One qubit and two modes with transverse and longitudinal coupling

With Pauli matrices X, Y, Z and untruncated oscillators a and b, in units of a's quantum,
H = a†a + 1.5b†b + 0.6X(a + a†) + 0.4Z(b + b†).
Bound the ground energy E from below, by sums of squares and by constraints on the ground state's moments.

Bounds are rounded outwards (lower ones down, upper ones up). Gaps and percentages come from the printed numbers, unless stated otherwise.

H is real and commutes with X(−1)^(b†b) and Z(−1)^(a†a). A Ritz state with up to 8 quanta gives E ≤ −0.4259372, which is S ≈ 0.426 below the uncoupled level at 0. Dropping the squares A†A with A = 0.6X + a and 1.5A†A with A = (4/15)Z + b leaves −7/15, so E ≥ −0.4667, a gap of 0.096 S.

Any other squares A†A may be dropped too, if what remains acts on the qubit alone. Letting A combine a, a†, b, b† and qubit operators of the same symmetry gives no real gain. Further terms in A, the best pair first:
iYb and iYb†: −0.4297, 91% closed (in their place, the pair with iYa would reach about −0.4297).

Pruned and rounded, such a certificate is H = R + Σ Qᵢⱼvᵢ†vⱼ, with Q positive semidefinite and given by its lower triangle:
v = (X, a, a†, iYb, iYb†),
Q = [0.408; 0.574, 0.99; 0.026, 0, 0.01; −0.332, 0, −0.118, 1.485; −0.068, −0.118, 0, 0, 0.015].
Expanding reproduces H's terms with oscillators, here up to adjoints:
Xa: 0.574 + 0.026 = 0.6
Zb: 0.332 + 0.068 = 0.4
a†a: 0.99 + 0.01 = 1
b†b: 1.485 + 0.015 = 1.5
iYab: 0.118 − 0.118 = 0
What remains is R = −0.433, so E ≥ −0.433. This short version closes 83% of the first gap.

Allowing every A that is linear in the oscillators is the same as minimizing ⟨H⟩ over moments of degree 2 with all ⟨A†A⟩ ≥ 0, and gives −0.4297. An eigenstate also has ⟨[H, O]⟩ = 0, which that optimum violates. For example, with shares from unrounded bounds:
[H, Xa] = −0.6 − Xa + 0.8i(Yab + Yb†a) has the mean 0.021. Imposed alone, it closes 8.1% of what is left.
[H, Zb] = −0.4 − 1.5Zb − 1.2i(Yab + Ya†b) has the mean 0.0099. Imposed alone, it closes under 1% of what is left.
A ground state has ⟨O†[H, O]⟩ ≥ 0 as well, since O cannot lower its energy. The cases that limit the fourth moments are
O = a²: ⟨1.2Xa†²a + 2a†²a²⟩ ≤ 0.
O = ab: ⟨0.4Za†b†a + 0.6Xa†b†b + 2.5a†b†ab⟩ ≤ 0.
O = b²: ⟨0.8Zb†²b + 3b†²b²⟩ ≤ 0.

In the table O runs over the products whose commutator fits the degree, and ⟨Oᵢ†[H, Oⱼ]⟩ is a positive matrix.
constraints | moments | lower bound | gap/S | time
degree 2: squares | 8 | −0.4297 | 0.0088 | 10 ms
and [H, O] | 8 | −0.4293 | 0.0079 | 10 ms
and O†[H, O] | 8 | −0.4293 | 0.0079 | 20 ms
degree 4: squares alone | 37 | −0.4297 | 0.0088 | 40 ms
and O†[H, O] for O = a², ab, b² | 37 | −0.42604 | 2.4e-4 | 30 ms
and [H, O] | 37 | −0.425998 | 1.4e-4 | 30 ms
and O†[H, O] | 37 | −0.4259385 | 3.1e-6 | 40 ms
Squares of degree 4 alone gain nothing, as their quartic terms cannot cancel. The solver's residuals are bounded with the ground state's ‖aᵏψ‖ ≤ 0.6ᵏ and ‖bᵏψ‖ ≤ (4/15)ᵏ, which follow from taking those powers for O. Maximizing ⟨H⟩ under the last row's constraints gives E ≤ −0.4259307 with no trial state.

With ⟨H⟩ held below the Ritz bound, the sixth row encloses these moments of the equal mixture of ground states:
moment | first row's optimum (uncertified) | proved
⟨Xa⟩ | −0.558 | [−0.5525, −0.5514]
⟨Zb⟩ | −0.179 | [−0.1698, −0.1690]
⟨a²⟩ | 0.335 | [0.3308, 0.3315]
⟨a†a⟩ | 0.325 | [0.321, 0.323]
⟨b†b⟩ | 0.038 | [0.0331, 0.0337]